Ground-state bootstrap of a soft mode with two components

On the whole of ℝ², with ħ = 1, H = ½(p_x² + p_y²) + V and
  V = −0.5(x² + y²) + (x² + y²)² + 3x²y² + 0.25(x² + y²)³ + 3(x + y).
Bound the ground energy E₀ on both sides.

Bounds, including derived ones, are rounded outwards (lower ones down, upper ones up). Widths, growth factors and percentages come from the printed numbers, and keep two significant digits.

Expanded, V = 0.25x⁶ + 0.75x⁴y² + 0.75x²y⁴ + 0.25y⁶ + x⁴ + 5x²y² + y⁴ − 0.5x² − 0.5y² + 3x + 3y. The ground state is invariant under (x, y) → (y, x). The partial derivatives of V are
  V_x = 1.5x⁵ + 3x³y² + 1.5xy⁴ + 4x³ + 10xy² − x + 3
  V_y = 1.5x⁴y + 3x²y³ + 1.5y⁵ + 10x²y + 4y³ − y + 3
Stationarity, ⟨[H, O]⟩ = 0, gives
  O = xp_x: ⟨p_x²⟩ = 1.5⟨x⁶⟩ + 3⟨x⁴y²⟩ + 1.5⟨x²y⁴⟩ + 4⟨x⁴⟩ + 10⟨x²y²⟩ − ⟨x²⟩ + 3⟨x⟩
  O = p_x: 1.5⟨x⁵⟩ + 3⟨x³y²⟩ + 1.5⟨xy⁴⟩ + 4⟨x³⟩ + 10⟨xy²⟩ − ⟨x⟩ + 3 = 0
So E₀ = ⟨ε⟩, with ε = x⁶ + 3x⁴y² + 3x²y⁴ + y⁶ + 3x⁴ + 15x²y² + 3y⁴ − x² − y² + 4.5x + 4.5y.

Every state has ⟨O†O⟩ ≥ 0, and the ground state also has ⟨O†[H, O]⟩ ≥ 0, as O cannot lower its energy. For O = ∂_x + W, with a polynomial W, these are ⟨P⟩ ≥ 0 and ⟨N⟩ ≥ 0, where
  P = xV_x + W² − W_x, N = ½V_xx − 2WV_x + 0.5|∇W|², and likewise in the other variables.

From below:
  O = ∂_x + 1.35 + 1.75x − 0.023y − 0.439x² − 0.37xy − 0.259y² + 0.419x³ − 0.337x²y + 0.835xy² + 0.176y³: P₁ = 1.675561x⁶ − 0.282406x⁵y + 3.813299x⁴y² − 0.415302x³y³ + 2.078601x²y⁴ + 0.29392xy⁵ + 0.030976y⁶ − 0.367882x⁵ − 0.014174x⁴y − 0.700792x³y² − 0.597862x²y³ − 0.56277xy⁴ − 0.091168y⁵ + 5.659221x⁴ − 0.873914x³y + 13.302304x²y² + 0.76925xy³ + 0.058985y⁴ − 0.4052x³ − 2.184706x²y + 1.36502xy² + 0.487114y³ − 0.3798x² − 0.4055xy − 1.533771y² + 8.603x + 0.3079y + 0.0725
  O = ∂_y + 1.35 − 0.023x + 1.75y − 0.259x² − 0.37xy − 0.439y² + 0.176x³ + 0.835x²y − 0.337xy² + 0.419y³: P₂ = 0.030976x⁶ + 0.29392x⁵y + 2.078601x⁴y² − 0.415302x³y³ + 3.813299x²y⁴ − 0.282406xy⁵ + 1.675561y⁶ − 0.091168x⁵ − 0.56277x⁴y − 0.597862x³y² − 0.700792x²y³ − 0.014174xy⁴ − 0.367882y⁵ + 0.058985x⁴ + 0.76925x³y + 13.302304x²y² − 0.873914xy³ + 5.659221y⁴ + 0.487114x³ + 1.36502x²y − 2.184706xy² − 0.4052y³ − 1.533771x² − 0.4055xy − 0.3798y² + 0.3079x + 8.603y + 0.0725
  ε − 0.499P₁ − 0.499P₂ + 0.001V_x + 0.001V_y = 0.148438037x⁶ − 0.005745486x⁵y + 0.0599419x⁴y² + 0.414471396x³y³ + 0.0599419x²y⁴ − 0.005745486xy⁵ + 0.148438037y⁶ + 0.23056595x⁵ + 0.289395056x⁴y + 0.651028346x³y² + 0.651028346x²y³ + 0.289395056xy⁴ + 0.23056595y⁵ + 0.146615206x⁴ + 0.052227336x³y + 1.724300608x²y² + 0.052227336xy³ + 0.146615206y⁴ − 0.036875086x³ + 0.419023314x²y + 0.419023314xy² − 0.036875086y³ − 0.045128071x² + 0.404689xy − 0.045128071y² + 0.0524609x + 0.0524609y − 0.066355
This is −0.103 plus a sum of squares, whose exact Gram matrix has size 10.
Hence E₀ ≥ −0.103.

From above:
  O = ∂_x + 3.8x + 0.4y − 0.2xy + 0.2y²: N₃ = 0.6x⁶y − 0.6x⁵y² + 1.2x⁴y³ − 1.2x³y⁴ + 0.6x²y⁵ − 0.6xy⁶ − 11.4x⁶ − 1.2x⁵y − 22.8x⁴y² − 2.4x³y³ − 11.4x²y⁴ − 1.2xy⁵ + 1.6x⁴y − 1.6x³y² + 4x²y³ − 4xy⁴ − 26.65x⁴ − 3.2x³y − 71.5x²y² − 8xy³ + 0.75y⁴ − 0.4x²y + 0.4xy² + 13.62x² + 1.92xy + 3.9y² − 22.88x − 3y + 6.8
  O = ∂_y + 0.4x + 3.8y + 0.2x² − 0.2xy: N₄ = −0.6x⁶y + 0.6x⁵y² − 1.2x⁴y³ + 1.2x³y⁴ − 0.6x²y⁵ + 0.6xy⁶ − 1.2x⁵y − 11.4x⁴y² − 2.4x³y³ − 22.8x²y⁴ − 1.2xy⁵ − 11.4y⁶ − 4x⁴y + 4x³y² − 1.6x²y³ + 1.6xy⁴ + 0.75x⁴ − 8x³y − 71.5x²y² − 3.2xy³ − 26.65y⁴ + 0.4x²y − 0.4xy² + 3.9x² + 1.92xy + 13.62y² − 3x − 22.88y + 6.8
  −ε − 0.14N₃ − 0.14N₄ + 0.29V_x + 0.29V_y = 0.596x⁶ + 0.336x⁵y + 1.788x⁴y² + 0.672x³y³ + 1.788x²y⁴ + 0.336xy⁵ + 0.596y⁶ + 0.435x⁵ + 0.771x⁴y + 0.534x³y² + 0.534x²y³ + 0.771xy⁴ + 0.435y⁵ + 0.626x⁴ + 1.568x³y + 5.02x²y² + 1.568xy³ + 0.626y⁴ + 1.16x³ + 2.9x²y + 2.9xy² + 1.16y³ − 1.4528x² − 0.5376xy − 1.4528y² − 1.1668x − 1.1668y − 0.164
This is −1.1 plus a sum of squares, whose exact Gram matrix has size 10.
Hence E₀ ≤ 1.1.

Give weight 1 to x and y and weight 3 to each momentum. Both conditions, for all O up to a total weight, and stationarity, for products of two such O, form a semidefinite program in the moments. Its least and greatest ⟨H⟩ bound E₀, and its duals are checked exactly. The width between the bounds is relative to the zero-point energy, E₀ − min V ≈ 2.93.

constraints | free moments | lower | upper | width | seconds
⟨V⟩ with position moments only | 15 | −2.9602 | none | — | 0.01
weight 3, without ⟨O†[H, O]⟩ ≥ 0 | 14 | −0.099 | none | — | 0.02
weight 3 (12 operators) | 19 | −0.099 | 0.71 | 0.28 | 0.04
weight 4 (21 operators) | 34 | −0.0367 | −0.0280 | 0.0030 | 0.09
weight 5 (33 operators) | 52 | −0.034759 | −0.03448 | 9.5×10⁻⁵ | 0.3
weight 6 (51 operators) | 70 | −0.03467955 | −0.0346717 | 2.7×10⁻⁶ | 0.8
weight 7 (75 operators) | 97 | −0.03467910 | −0.03467909 | 3.4×10⁻⁹ | 3

Trial states give E₀ ≤ 0.09 (Hartree product) and E₀ ≤ −0.03467909 (44 oscillator states a variable). The bootstrap's upper bound passes the first at weight 4.

With constraints left out at weight 4, each bound's distance from the opposite end of the best interval, [−0.03467910, −0.03467909], grows by the factor in brackets:

restriction | lower | upper
momenta appear in no product | −0.0404 (×2.8) | 0.50 (×80)
no O above weight 3 mixes variables | −0.053 (×9.1) | 0.22 (×38)
⟨O†O⟩ only without momenta | −1.26 (×610) | 0.27 (×46)
⟨O†[H, O]⟩ ≥ 0 only to weight 3, stationarity kept | −0.0388 (×2.0) | −0.0253 (×1.4)
⟨O†O⟩ only to weight 3 | −0.099 (×32) | 0.41 (×67)

The same constraints bound other means. The further columns are uncertified.

mean of | certified at weight 4 | a loose optimum at weight 3, without ⟨O†[H, O]⟩ ≥ 0 | Hartree product state
x | [−0.4456, −0.4441] | −0.44 | −0.42
x² | [0.3730, 0.3761] | 0.39 | 0.35
xy | [0.1624, 0.1662] | 0.14 | 0.18
x⁴ | [0.3164, 0.3213] | 0.34 | 0.27
p_x² | [1.5360, 1.5425] | 1.51 | 1.54

The covariance of x and y is in [−0.0362, −0.0310], so they are anticorrelated. The variance of x is at least 0.174, so the dipole sum rule makes its polarizability at least 4 × 0.174² ≥ 0.121. A Gaussian with variances 0.16 and 0.16, centred at (−0.42, −0.42), gives E₀ ≤ 0.139, above the best upper bound by 5.9% of the zero-point energy.